H in a trap and in an electric field of 10: a two-sided bound from Temple's inequality, and the terms that raise the lower bound

An electron moves at distance r from a nucleus of charge 1 fixed at the origin. A harmonic trap of frequency 3 is centred on the origin. An electric field of 10 is parallel to z. E is the ground-state energy. In atomic units
  H = −∇²/2 + V, with V = −1/r + 10z + 9r²/2.
The task is to bound E from both sides, without a basis set. Proved bounds are rounded outwards at each step, starting from unrounded values. The window and the final percentages come from the printed energies, and a number after “at most” is rounded up.

The configurations are |z| ≤ r. The lowest state is unique and has no nodes, so it is a function of r and z. With Δ = ∇²,
  |∇r|² = 1, |∇z|² = 1, ∇r·∇z = z/r, Δr = 2/r, Δz = 0.

Let E₁ be the next level among states of this form, or the start of their continuum if there is none. On these states (H − E)(H − E₁) ≥ 0, as no level lies between. For a trial state with mean ⟨H⟩ < E₁ and variance σ² = ⟨H²⟩ − ⟨H⟩², that gives
  ⟨H⟩ − σ²/(E₁ − ⟨H⟩) ≤ E ≤ ⟨H⟩ (Temple's inequality).
E₁ may be replaced by a proved lower bound that is still above ⟨H⟩, but not by a variational estimate, which is too high. So first bound E₁ from below.

Share the kinetic energy between K = −κ∇²/2 − 1/r and L = −η²∇²/2 + 10z + 9r²/2, with κ + η² = 1.
Take K first. This is hydrogen-like, with levels −1/(2κn²), and among all states with this angular momentum about the axis there is one with n = 1 below those with n = 2. So its two lowest levels are at least K₀ = −1/(2κ) and K₁ = −1/(8κ).
Now take L. This is an oscillator with frequencies 3η across the axis and 3η along it, whose potential is lowest at −50/9. So its two lowest levels are at least L₀ = 4.5η − 50/9 and L₁ = 7.5η − 50/9.
By Weyl's inequality, E₁ is at least K₁ + L₀ and at least K₀ + L₁. Scan η from 0 to 0.95 in steps of 0.05. Some of the results, including the best, are:
  η | K₁ + L₀ | K₀ + L₁
  0 | −5.69 | −6.06
  0.3 | −4.35 | −3.86
  0.6 | −3.06 | −1.84
  0.9 | −2.17 | −1.44
  0.8 | −2.31 | −0.95
The best is η = 0.8, which proves E₁ ≥ −0.95.

So use E₁ ≥ −0.95. Now take ψ = P exp(−S). For any function g,
  H(g exp(−S)) = (Wg + ∇S·∇g − Δg/2) exp(−S), with W = V + ΔS/2 − |∇S|²/2.
The variance is the mean square of Hψ/ψ − ⟨H⟩, the deviation of the local energy. Each round shows how much of it lies in a few regions, but chooses its term by scanning a fixed list of 16 terms for P and 3 for S, with S limited to three terms in all. A constant in a denominator is tried at two values, and the better is used. Terms are ranked by the lower bound that they give, or by ⟨H⟩ if they give none. The best term, one of the next four, the one with the lowest ⟨H⟩ and a few drawn at random are shortlisted and optimized more thoroughly, and the best of them is kept. A large variational calculation, which is no part of the proof, is done first to set the regions and the constants, to measure gains and to judge when to stop.
The tables below are only computed. Those of the shortlists use unrounded values, and leave out near-ties with the best. For each state that is kept, P is optimized again after S is rounded, and ⟨H⟩ and σ² are enclosed by quadrature with rigorous error bounds.

Start with S = 2.6r and P = 1. The local energy is
  W = 1.6/r − 3.38 + 10z + 4.5r²,
so its mean and variance follow from those of its terms, which are shown rounded:
  term | mean | covariances with the terms so far
  1/r | 2.600 | 6.760
  z | 0.0000 | 0.000, 0.1479
  r² | 0.4438 | −0.577, 0.0000, 0.2954
Then ⟨H⟩ ≈ 2.777 and σ² ≤ 29.8. As ⟨H⟩ is above −0.95, this gives no lower bound yet.

Round 1. Of four regions, which may overlap, those with the most variance are:
  region | probability | share of σ² | mean deviation there
  r < 0.6 | 60% | 52% | 0.2
  r > 1.5 | 2% | 11% | 9
  z > −0.4 | 87% | 80% | 1.0
With S = αr, some shortlisted terms for P have these values of ∇S·∇g − Δg/2:
  g = z²/(2 + r): −1/(2 + r) + 2αz²/(r(2 + r)) + 3z²/(r(2 + r)²) − αz²/(2 + r)² − z²/(2 + r)³
  g = 1/(1 + r²): 3/(1 + r²)² − 2αr/(1 + r²)² − 4r²/(1 + r²)³
  g = r²: 2αr − 3
  g = 1/(5 + r − z): 1/(r(5 + r − z)²) − α/(5 + r − z)² + αz/(r(5 + r − z)²) − 2/(5 + r − z)³ + 2z/(r(5 + r − z)³)
With all the parameters optimized again for each shortlisted term:
  term | its coefficient | ⟨H⟩ | σ² | lower bound
  z²/(2 + r) in P | −0.77 | 2.75 | 25.3 | none
  1/(1 + r²) in P | −0.92 | 2.40 | 25.7 | none
  r² in P | −0.21 | 2.58 | 22.7 | none
  1/(5 + r − z) in P | −4.9 | 0.58 | 23.3 | none
  z in S | 1.9 | −0.32 | 26.5 | none
Keep z in S, which gives the lowest ⟨H⟩. Rounded, S = 3.1r + 1.9z and P = 1.
Then ⟨H⟩ ≈ −0.3113 and σ² ≤ 26.5. As ⟨H⟩ is above −0.95, this gives no lower bound yet.

Round 2. Of four regions, which may overlap, those with the most variance are:
  region | probability | share of σ² | mean deviation there
  r < 0.6 | 39% | 65% | 2.3
  r > 1.5 | 13% | 23% | 1.7
  z > −0.4 | 42% | 65% | 2.1
With S = αr + βz, some shortlisted terms for P have these values of ∇S·∇g − Δg/2:
  g = z: αz/r + β
  g = 1/(3 + r²): 3/(3 + r²)² − 2αr/(3 + r²)² − 2βz/(3 + r²)² − 4r²/(3 + r²)³
  g = rz: −2z/r + 2αz + βr + βz²/r
With all the parameters optimized again for each shortlisted term:
  term | its coefficient | ⟨H⟩ | σ² | lower bound
  z in P | −4.3 | −0.9464 | 17.9 | none
  1/(3 + r²) in P | −3.0 | −1.7641 | 2.92 | −5.35
  rz in P | −81 | −1.4637 | 6.03 | −13.2
  r² in S | 1.3 | −1.9963 | 0.0480 | −2.042
Keep r² in S. Rounded, S = 0.5r + 3.2z + 1.36r² and P = 1.
Then ⟨H⟩ ≈ −1.99624 and σ² ≤ 0.0485. Temple's correction is at most 0.0485/1.04 ≤ 0.0467, which proves −2.0430 ≤ E ≤ −1.9962.

Round 3. Of four regions, which may overlap, those with the most variance are:
  region | probability | share of σ² | mean deviation there
  r < 0.6 | 7% | 81% | −0.19
  r > 1.5 | 20% | 7% | 0.03
  z > −0.4 | 7% | 82% | −0.32
With S = αr + βz + γr², some shortlisted terms for P have these values of ∇S·∇g − Δg/2:
  g = z: αz/r + β + 2γz
With all the parameters optimized again for each shortlisted term:
  term | its coefficient | ⟨H⟩ | σ² | lower bound
  z in P | no gain (meaning under about 1% of what is left to gain)
  1/(1 + r − z) in P | −8.9 | −2.000154 | 0.00318 | −2.00318
  z/(0.5 + r) in P | 0.41 | −1.998726 | 0.0241 | −2.0217
Keep 1/(1 + r − z) in P. Rounded, S = −0.27r + 3.68z + 1.47r² and P = 1 − 8.8/(1 + r − z).
Then ⟨H⟩ ≈ −2.000148 and σ² ≤ 0.00321. Temple's correction is at most 0.00321/1.05 ≤ 0.00306, which proves −2.00321 ≤ E ≤ −2.00014.

Round 4. Of four regions, which may overlap, those with the most variance are:
  region | probability | share of σ² | mean deviation there
  r < 0.6 | 8% | 73% | 0.07
  r > 1.5 | 20% | 13% | 0.018
  z > −0.4 | 8% | 66% | 0.04
With S = αr + βz + γr², some shortlisted terms for P have these values of ∇S·∇g − Δg/2:
  g = 1/(1 + r²): 3/(1 + r²)² − 2αr/(1 + r²)² − 2βz/(1 + r²)² − 4γr²/(1 + r²)² − 4r²/(1 + r²)³
  g = z³: −3z + 3αz³/r + 3βz² + 6γz³
  g = rz: −2z/r + 2αz + βr + βz²/r + 4γrz
  g = z²: −1 + 2αz²/r + 2βz + 4γz²
  g = r: −1/r + α + βz/r + 2γr
With all the parameters optimized again for each shortlisted term:
  term | its coefficient | ⟨H⟩ | σ² | lower bound
  1/(5 + r − z) in P | −4.6 | −2.0002522 | 6.00×10⁻⁴ | −2.000823
  1/(1 + r²) in P | −0.38 | −2.0002824 | 4.61×10⁻⁴ | −2.000721
  z³ in P | 0.0062 | −2.0002077 | 0.00247 | −2.00256
  rz in P | 0.025 | −2.0001841 | 0.00274 | −2.00280
  z² in P | −0.024 | −2.0001875 | 0.00265 | −2.00271
  r in P | 1.6 | −2.0002734 | 1.99×10⁻⁴ | −2.000463
Keep r in P, although 1/(1 + r²) in P gives a lower ⟨H⟩. Rounded, S = 0.62r + 3.255z + 1.438r² and P = 1 + 3.1/(1 + r − z) + 1.6r.
Then ⟨H⟩ ≈ −2.0002736 and σ² ≤ 2.00×10⁻⁴. Temple's correction is at most 2.00×10⁻⁴/1.05 ≤ 1.91×10⁻⁴, which proves −2.000465 ≤ E ≤ −2.000273.

Round 5. Of four regions, which may overlap, those with the most variance are:
  region | probability | share of σ² | mean deviation there
  r < 0.6 | 7% | 32% | −0.001
  r > 1.5 | 20% | 22% | −0.004
  z > −0.4 | 8% | 51% | −0.007
With S = αr + βz + γr², some shortlisted terms for P have these values of ∇S·∇g − Δg/2:
  g = r²: −3 + 2αr + 2βz + 4γr²
With all the parameters optimized again for each shortlisted term:
  term | its coefficient | ⟨H⟩ | σ² | lower bound
  r² in P | −0.56 | −2.0002899 | 7.19×10⁻⁵ | −2.000358
  1/(0.3 + r + z) in P | 0.0029 | −2.0002743 | 1.88×10⁻⁴ | −2.000453
  z² in P | 0.071 | −2.0002917 | 5.37×10⁻⁵ | −2.000343
  z²/(2 + r) in P | 0.20 | −2.0002883 | 8.47×10⁻⁵ | −2.000369
  1/(5 + r − z) in P | 2.5 | −2.0002749 | 1.94×10⁻⁴ | −2.000460
Keep z² in P. Rounded, S = 0.69r + 3.22z + 1.423r² and P = 1 + 2.89/(1 + r − z) + 1.724r + 0.07z².
Then ⟨H⟩ ≈ −2.00029100 and σ² ≤ 5.59×10⁻⁵. Temple's correction is at most 5.59×10⁻⁵/1.05 ≤ 5.33×10⁻⁵, which proves −2.0003443 ≤ E ≤ −2.0002909.
In one more round, the best term closes less than a fifth of the gap from the last table's best bound to the large calculation's E, so stop here.

The window is 5.3×10⁻⁵ wide. The large variational calculation gives E ≈ −2.0002945 and E₁ ≤ 0.8 (computed). So 93% of the window lies below E, and a better bound on E₁ could cut Temple's correction by at most 63%.